Thermal correlation of the spin-½ Heisenberg antiferromagnet on the Lieb lattice with two types of bond at T = 4

The infinite Lieb lattice has sites A, B and C in each cell (x,y). With a bare letter meaning cell 0, the bonds of type 1 are the translates of A–B and A–B(−1,0); those of type 2 are the translates of A–C and A–C(0,−1). Each site has Pauli matrices σ = (X, Y, Z), and H is the sum of σᵢ·σⱼ over bonds of type 1 and (1/4) σᵢ·σⱼ over bonds of type 2. Bound ⟨Z₁Z₂⟩, where spin 1 is on A and spin 2 is on B, in any equilibrium state at temperature T = 4 that has all of H's symmetries.

Bounds are rounded outwards (lower ones down, upper ones up), unless marked "about". Gaps come from the printed numbers.

In equilibrium no local operator a can lower the free energy, which gives the energy–entropy balance ⟨a†[H,a]⟩/T ≥ ⟨a†a⟩ ln(⟨a†a⟩/⟨aa†⟩). The right side is convex, and so at least its tangent (1 + t)⟨a†a⟩ − c⟨aa†⟩ whenever c ≥ eᵗ.

Number the nearby sites 3 = B(−1,0), 4 = C, 5 = C(0,−1), 6 = A(1,0). Then [H, Z₁] = −2iY₁X₂ + 2iX₁Y₂ − 2iY₁X₃ + 2iX₁Y₃ − (1/2)iY₁X₄ + (1/2)iX₁Y₄ − (1/2)iY₁X₅ + (1/2)iX₁Y₅, and so on. Symmetry, with complex conjugation, reduces the averages needed below to m₁ = ⟨Z₁Z₂⟩, m₂ = ⟨Z₁Z₆⟩, m₃ = ⟨Z₁Z₄⟩, m₄ = ⟨Z₂Z₃⟩ and m₅ = ⟨Z₂Z₄⟩. Each inequality is scaled to whole numbers.

For a lower bound:
a = X₂ − X₁ − iY₁Z₂ + iZ₁Y₂ has ⟨a†a⟩ = 4 − 12m₁, ⟨aa†⟩ = 4 + 4m₁ and ⟨a†[H,a]⟩ = 16 − 72m₁ + 12m₂ − 6m₃ + 12m₄ + 6m₅, and with t = 3/2, c = 9/2 gives 8 + 20m₁ + 2m₂ − m₃ + 2m₄ + m₅ ≥ 0.
The positive operator (1 − X₁X₆)(1 − Y₁Y₆) gives 1 − 3m₂ ≥ 0.
The positive operator (1 − X₂X₄)(1 − Y₂Y₄) gives 1 − 3m₅ ≥ 0.
The positive operator (1 − X₂X₃)(1 − Y₂Y₃) gives 1 − 3m₄ ≥ 0.
Added with weights 3, 2, 1, 2, these make 29 + 60m₁ − 3m₃ ≥ 0. As no m exceeds 1 in size, m₁ ≥ −8/15, about −0.533.

For an upper bound:
a = X₁X₂ + Y₁Y₂ + Z₁Z₂ has ⟨a†a⟩ = 3 − 6m₁, ⟨aa†⟩ = 3 − 6m₁ and ⟨a†[H,a]⟩ = −24m₁ + 12m₂ − 6m₃ + 12m₄ + 6m₅, and with t = 0, c = 1 gives −4m₁ + 2m₂ − m₃ + 2m₄ + m₅ ≥ 0.
a = X₂ − X₁ + iY₁Z₂ − iZ₁Y₂ has ⟨a†a⟩ = 4 + 4m₁, ⟨aa†⟩ = 4 − 12m₁ and ⟨a†[H,a]⟩ = −16 − 40m₁ − 4m₂ − 6m₃ − 4m₄ − 2m₅, and with t = −1/4, c = 11/14 gives −54 − 314m₁ − 14m₂ − 21m₃ − 14m₄ − 7m₅ ≥ 0.
Added with weights 6, 1, these make −54 − 338m₁ − 2m₂ − 27m₃ − 2m₄ − m₅ ≥ 0. As no m exceeds 1 in size, m₁ ≤ −11/169, about −0.065.

Imposing this for every a on k connected sites, at 12 equally spaced t up to ±1.375, with stationarity and positive density matrices on k + 1 sites, is a semidefinite program. Gaps are relative to the size of a 14-site cluster's uncertified −0.27.
k | shapes of k sites | unknown averages | m₁ ≥ | m₁ ≤ | gap | time
1 | 3 | 2 | −1.000 | 0.004 | 372% | 0.1 s
2 | 2 | 7 | −0.493 | −0.152 | 126% | 0.1 s
3 | 5 | 33 | −0.378 | −0.191 | 69% | 2 s

At k = 3, the range is [−0.667, 0.334] without the balance inequalities, [−0.667, −0.189] with only the negative t, [−0.378, −0.139] with only the positive t, and [−0.409, −0.188] with four t up to ±1.125. Leaving out stationarity changes neither end by as much as 0.001. At other temperatures, with the t spaced to suit, it is [−0.072, −0.061] at T = 16, [−0.164, −0.115] at T = 8, [−0.623, −0.255] at T = 2 and [−0.667, −0.288] at T = 1.